Building the Kantorovich potential of six electrons on 9 sites of a triangular lattice

A finite lattice model has six electrons, at most two per site. Along two unit vectors at 60°, the sites are A (2,0), B (3,0), C (1,1), D (2,1), E (3,1), F (2,2), G (0,3), H (1,3), J (2,3):

   A B
  C D E
     F
  G H J

The Coulomb pair energy 120/r is rounded to w = 120, 69, 60, 45, 40 at squared distances r² = 1, 3, 4, 7, 9. A pair on one site has w = 180. The mean occupations are ρ = A 0.4, B 0.2, C 0.8, D 0.5, E 0.3, F 0.5, G 1.8, H 1, J 0.5. A plan is a mixture of configurations (lists of occupied sites) with these means, and V is the least mean repulsion of any plan. No quantum state with these occupations has less.

The pair energies are
    A   B   C   D   E   F   G   H   J
A 180 120 120 120  69  60  45  45  40
B     180  69 120 120  69  40  45  45
C         180 120  60  69  69  60  45
D             180 120 120  60  69  60
E                 180 120  45  60  69
F                     180  69 120 120
G                         180 120  60
H                             180 120
J                                 180

Given any potential u on the sites, call a configuration's repulsion minus its sum of u its net energy. If c is the lowest of the 1554 net energies, averaging gives V ≥ c + Σ u_i ρ_i. Start from u = 0. The lowest configurations are ABCEGJ, ACEGJJ, BCEGGJ, so V ≥ c = 120 + 120 + 69 + 45 + 40 + 69 + 120 + 40 + 45 + 60 + 69 + 45 + 45 + 69 + 60 = 1016.

If every lowest configuration has at most k electrons in a set S, but ρ(S) > k, raising u on S by δ gains δ(ρ(S) − k), until a fuller configuration ties. Each step scans many sets for an S with a large gain. It lists the configurations that are lowest, then one that ties with them soonest and its present net energy.
1. S = CDFGH has ρ = 4.6 but gets at most 3 from ABCEGJ, ACEGJJ, BCEGGJ. BCFGGJ has 4 there, at 1073, so δ = 57. Now u = (0, 0, 57, 57, 0, 57, 57, 57, 0), c = 845, V ≥ 1107.2.
2. S = GH has ρ = 2.8 but gets 2 from BCEGGJ, BCFGGJ. BCEGGH has 3 there, at 1142 − 57 − 57 − 57 − 57 = 914, so δ = 69. Now u = (0, 0, 57, 57, 0, 57, 126, 126, 0), c = 707, V ≥ 1162.4.
3. S = ACDFGHJ has ρ = 5.5 but gets at most 5 from BCEGGH, BCEGGJ, BCFGGJ, BCGGHJ. ACFGGJ has 6 there, at 1120 − 57 − 57 − 126 − 126 = 754, so δ = 47. Now u = (47, 0, 104, 104, 0, 104, 173, 173, 47), c = 472, V ≥ 1185.9.
4. S = DEF has ρ = 1.3 but gets at most 1 from ACFGGJ, BCFGGJ, BCGGHJ. ADFGGJ has 2 there, at 1168 − 47 − 104 − 104 − 173 − 173 − 47 = 520, so δ = 48. Now u = (47, 0, 104, 152, 48, 152, 173, 173, 47), c = 424, V ≥ 1200.3.
5. S = H has ρ = 1 but gets none from ACFGGJ, ADFGGJ, BCFGGJ. ACEGHH has 2 there, at 1158 − 47 − 104 − 48 − 173 − 173 − 173 = 440, so δ = 16/2 = 8. Now u = (47, 0, 104, 152, 48, 152, 173, 181, 47), c = 424, V ≥ 1208.3.
6. S = GHJ has ρ = 3.3 but gets 3 from ACEGHH, ACFGGJ, ADFGGH, ADFGGJ, BCFGGJ. ADGGHJ has 4 there, at 1204 − 47 − 152 − 173 − 173 − 181 − 47 = 431, so δ = 7. Now u = (47, 0, 104, 152, 48, 152, 180, 188, 54), c = 403, V ≥ 1210.4.
7. S = CDFHJ has ρ = 3.3 but gets 3 from ACEGHH, ACFGGJ, ADFGGH, ADFGGJ, ADGGHJ, BCFGGJ. CDFGGJ has 4 there, at 1230 − 104 − 152 − 152 − 180 − 180 − 54 = 408, so δ = 5. Now u = (47, 0, 109, 157, 48, 157, 180, 193, 59), c = 388, V ≥ 1211.9.
8. S = EFGHJ has ρ = 4.1 but gets 4 from ACEGHH, ACFGGJ, ADFGGH, ADFGGJ, ADGGHJ, BCFGGJ, CDFGGJ. AEFGGH has 5 there, at 1212 − 47 − 48 − 157 − 180 − 180 − 193 = 407, so δ = 19. Now u = (47, 0, 109, 157, 67, 176, 199, 212, 78), c = 312, V ≥ 1213.8.
9. S = CGHJ has ρ = 4.1 but gets at most 4 from ACEGHH, ACFGGJ, ADFGGH, ADFGGJ, ADGGHJ, AEFGGH, BCFGGJ, CDFGGJ. CDGGHJ has 5 there, at 1272 − 109 − 157 − 199 − 199 − 212 − 78 = 318, so δ = 6. Now u = (47, 0, 115, 157, 67, 176, 205, 218, 84), c = 288, V ≥ 1214.4.
10. S = FGH has ρ = 3.3 but gets 3 from ACEGHH, ACFGGJ, ADGGHJ, BCFGGJ, CDFGGJ, CDGGHJ, CEGGHJ. BCFGGH has 4 there, at 1208 − 115 − 176 − 205 − 205 − 218 = 289, so δ = 1. Now u = (47, 0, 115, 157, 67, 177, 206, 219, 84), c = 285, V ≥ 1214.7.

The lowest configurations can now be mixed into ρ, and such a plan attains the bound:
probability | configuration | repulsion | sum of u
0.2 | ACEGHH | 1158 | 873
0.2 | ADGGHJ | 1204 | 919
0.2 | BCFGGH | 1208 | 923
0.2 | CDFGGJ | 1230 | 945
0.1 | CDGGHJ | 1272 | 987
0.1 | CEFGGH | 1275 | 990
Hence V = 0.2·1158 + 0.2·1204 + 0.2·1208 + 0.2·1230 + 0.1·1272 + 0.1·1275 = 1214.7, which is 493.43 below the mean field, ½Σ_ij w_ij ρ_i ρ_j = 1708.13. Relative to that 493.43, the gap was 40% initially, 11% after step 2, 1.3% after step 5, 0.18% after step 8 and 0.061% after step 9.

Since c doesn't depend on ρ, the same u is a tangent bound for every other density:
charge moved | tangent bound | exact | an optimal plan
0.2 from C to E | 1214.7 − 0.2·48 = 1205.1 | 1206.4 | 0.3 ADGGHJ + 0.2 BCFGGH + 0.2 CDEGHJ + 0.2 CEFGGH + 0.1 AEFGGH
0.2 from D to F | 1214.7 + 0.2·20 = 1218.7 | 1224.5 | 0.3 CEFGGH + 0.2 ACFGHJ + 0.2 ADGGHJ + 0.2 BCFGGH + 0.1 CDGGHJ
0.4 from G to H | 1214.7 + 0.4·13 = 1219.9 | 1233.3 | 0.2 ACFGHJ + 0.2 ADGGHJ + 0.2 BCFGHH + 0.2 CDEGHH + 0.1 CDGGHJ + 0.1 CEFGGH
0.5 from F to J | 1214.7 − 0.5·93 = 1168.2 | 1174.4 | 0.3 CDGGHJ + 0.2 ACEGHJ + 0.2 ADGGHJ + 0.2 BCGGHJ + 0.1 CEGGHJ